Hydrogen in a spherical cavity with a metal wall: local-energy bounds

In atomic units, H = −½∇² − 1/r + 1 − 0.5/(1 − r²) acts in the 3D continuum region r < 1, with ψ = 0 at r = 1. The last two terms are the potentials of the charge that the nucleus and the electron induce on the grounded wall. Bound E, the lowest level with ℓ = 0, from both sides. Levels are counted within that sector.

Bounds are rounded outwards (lower ones down, upper ones up). Gaps come from the printed numbers.

Put r = x and write the radial function as f(x). On 0 < x < 1,
  Hf = [−(x − x³)f″ − (2 − 2x²)f′ − (2 − x − 2x² + 2x³)f]/(2x − 2x³).
The boundary condition is f(1) = 0. If f > 0 inside, E lies between the extremes of the local energy e = Hf/f (Barta). For e to stay finite, f needs f′(0) = −f(0) (the cusp) and f″(1) = −(3/2)f′(1).

For f = a₀ + a₁x + a₂x² + a₃x³ that means a₀ + a₁ = 0, a₀ + a₁ + a₂ + a₃ = 0 and 3a₁ + 10a₂ + 21a₃ = 0, so f = 11 − 11x − 3x² + 3x³ = (1 − x)(11 − 3x²). Then e = (51 + 61x − 6x³)/(22 + 22x − 6x² − 6x³), which is least at x = 0 and greatest at x = 1, so 51/22 ≤ E ≤ 3.3125.

Degree 4 allows:
  f = (1 − x)(29 − 12x² + 3x³) = 29 − 29x − 12x² + 15x³ − 3x⁴,
  f′ = −29 − 24x + 45x² − 12x³,
  f″ = −24 + 90x − 36x²,
  (2x − 2x³)·Hf = 159x − 185x² − 170x³ + 235x⁴ − 9x⁵ − 36x⁶ + 6x⁷,
  e = (159 + 133x − 63x² − 24x³ + 6x⁴)/(58 + 58x − 24x² − 18x³ + 6x⁴).
Expand both polynomials in x^j(1 − x)^(4 − j):
j | numerator | denominator | ratio
0 | 159 | 58 | 2.741
1 | 769 | 290 | 2.652
2 | 1290 | 498 | 2.590
3 | 885 | 340 | 2.603
4 | 211 | 80 | 2.638
The denominators are positive, so f has no other zero and e is a weighted mean of the ratios. Rows 2 and 0, rounded outwards, prove 2.590 ≤ E ≤ 2.742.

Degree 7 does better:
  f = (1 − x)(704 − 265x² + 28x³ + 24x⁴ − 2x⁵ − x⁶) = 704 − 704x − 265x² + 293x³ − 4x⁴ − 26x⁵ + x⁶ + x⁷,
  f′ = −704 − 530x + 879x² − 16x³ − 130x⁴ + 6x⁵ + 7x⁶,
  f″ = −530 + 1758x − 48x² − 520x³ + 30x⁴ + 42x⁵,
  (2x − 2x³)·Hf = 3702x − 3690x² − 5177x³ + 5475x⁴ + 1042x⁵ − 1458x⁶ − 3x⁷ + 111x⁸ − 2x¹⁰,
  e = (3702 + 3714x − 1451x² − 1141x³ + 211x⁴ + 105x⁵ − 4x⁶ − 2x⁷)/(1408 + 1408x − 530x² − 474x³ + 104x⁴ + 44x⁵ − 6x⁶ − 2x⁷).
Expand both polynomials in x^j(1 − x)^(7 − j):
j | numerator | denominator | ratio
0 | 3702 | 1408 | 2.62926
1 | 29628 | 11264 | 2.63033
2 | 98575 | 37486 | 2.62965
3 | 176884 | 67276 | 2.62923
4 | 184987 | 70348 | 2.62960
5 | 112834 | 42900 | 2.63016
6 | 37218 | 14152 | 2.62988
7 | 5134 | 1952 | 2.63012
Rows 3 and 1, rounded outwards, prove 2.62922 ≤ E ≤ 2.63033. Subdivision sharpens that to 2.62926 ≤ E ≤ 2.63013, with e least at x = 0.

The next level in the sector is Δ ≈ 14.0 higher. Polynomials fitted to flatten e about a numerical solution's energy, checked exactly, give:
degree | lower | upper | gap/Δ | seconds
5 | 2.624 | 2.636 | 8.6e-4 | 0.008
7 | 2.62965 | 2.62980 | 1.1e-5 | 0.01
9 | 2.6297271 | 2.6297293 | 1.6e-7 | 0.01

At E ≈ 2.6297 the eigenfunction's series begins 1 − x − 0.377x² + 0.418x³ − 0.0116x⁴ − 0.0252x⁵, and f/704 begins 1 − x − 0.376x² + 0.416x³ − 0.00568x⁴ − 0.0369x⁵. The printed f of degree 7 has ⟨r⟩ ≈ 0.4750, against 0.4750 for the eigenfunction (both uncertified). Its bounds are 6.2e-5 Δ apart, while its mean energy agrees with E to 1e-8 Δ.

The sector's lowest level of H + g/r is concave in g, with slope ⟨1/r⟩. Local-energy bounds put it above 2.8938 at g = 0.1, above 2.3625 at g = −0.1 and below 2.6298 at g = 0. The two chords give 2.640 ≤ ⟨1/r⟩ ≤ 2.673.